Three-photon Rabi model with a Kerr term: can a converged truncation be trusted?

A doublet (σz = ±1, σ₊ = σ₋† = |↑⟩⟨↓|) couples to an untruncated oscillator a. In units of a's quantum,
H = a†a + σz + 0.00512a†²a² + 0.08(a³ + a†³)(σ₊ + σ₋).
Among the states that H connects to |0,↓⟩ (no quanta), the lowest level seems to settle when a few are kept. Is that plateau the sector's ground energy?

Bounds are rounded outwards (lower ones down, upper ones up). Gaps and percentages come from the printed numbers.

a³σ₊ annihilates |0,↓⟩, and a†³σ₊ and a†³σ₋ alternately generate |0,↓⟩, |3,↑⟩, |6,↓⟩, |9,↑⟩, |12,↓⟩, …. In this chain d(n) = ⟨n|H|n⟩ and β(n) = ⟨n−1|H|n⟩², counting sites from 0.
|6j,↓⟩: d(2j) = 6j − 1 + 0.00512(6j)(6j−1) = 0.18432j² + 5.96928j − 1, β(2j) = 0.0064(6j)(6j−1)(6j−2).
|6j+3,↑⟩: d(2j+1) = (6j+3) + 1 + 0.00512(6j+3)(6j+2) = 0.18432j² + 6.1536j + 4.03072, β(2j+1) = 0.0064(6j+3)(6j+2)(6j+1).
Thus d = −1, 4.03072, 5.1536, 10.36864, 11.67584, 17.0752, 18.56672, 24.1504, … and β = 0, 0.0384, 0.768, 3.2256, 8.448, 17.472, 31.3344, 51.072, ….

Cut after sites 1, 2, 3, 4, 6 and 8, the chain gives the upper bounds −1.00762155, −1.00781458, −1.00782414, −1.00782476, −1.00782483 and −1.00782483.

Further along, a flat wave of alternating sign has about this energy:
n | (d(n) + d(n+1))/2 | β(n+1) | β(n+2) | mean d minus both √β
2 | 7.76112 | 3.2256 | 8.448 | 3.06
4 | 14.37552 | 17.472 | 31.3344 | 4.60
10 | 36.43056 | 209.5104 | 274.176 | 5.40
20 | 80.56176 | 1524.9024 | 1757.184 | −0.407
40 | 196.47216 | 11620.6464 | 12499.2 | −23.1
100 | 765.38736 | 176277.1584 | 181582.848 | −80.6
200 | 2450.85936 | 1396266.2784 | 1417244.928 | 78.7
400 | 8586.60336 | 11114580.5184 | 11198009.088 | 1906

For any weight q > 0, a link can lower the energy by at most qψ(n)² + (β/q)ψ(n−1)², by a completed square. So H ≥ diag R, with R(n) = d(n) − q(n) − β(n+1)/q(n+1) and q(0) = 0. The weights q(2j) = 0.004(6j)(6j−1) and q(2j+1) = 0.004(6j+3)(6j+2) give
R(2j) = 0.18432j² + 5.96928j − 1 − 0.004(6j)(6j−1) − 1.6(6j+1) = 0.04032j² − 3.60672j − 2.6,
R(2j+1) = 0.18432j² + 6.1536j + 4.03072 − 0.004(6j+3)(6j+2) − 1.6(6j+4) = 0.04032j² − 3.5664j − 2.39328.
So the lowest energy is E ≥ R(90) = −83.2544.

Now keep up to 153 sites exact. Positive Schur pivots on those sites prove each lower bound. With S = d(0) − E ≈ 71.7:
last site kept | lower (pivots) | upper (chain cut there) | gap/S | time
19 | −83.3 (tail) | −1.0 | 1.1 | 7 ms
37 | −83.3 (tail) | −4.8 | 1.1 | 8 ms
61 | −83.3 (tail) | −30.5 | 0.74 | 10 ms
89 | −83.3 (tail) | −57.0 | 0.37 | 10 ms
120 | −75.95 | −71.34 | 0.064 | 20 ms
152 | −72.72264 | −72.72197 | 9.3e-6 | 20 ms
(tail): set by the least R further out.

So the plateau is misleading: E lies at least 71.71 below −1.00782483. The last trial state peaks on site 108, |324,↓⟩, with ⟨a†a⟩ ≈ 324 and ⟨σz⟩ ≈ −0.001, where the chain cut after site 8 has ⟨a†a⟩ ≈ 0.00500 and ⟨σz⟩ ≈ −0.997 (uncertified). The first bound is short by 15% of S.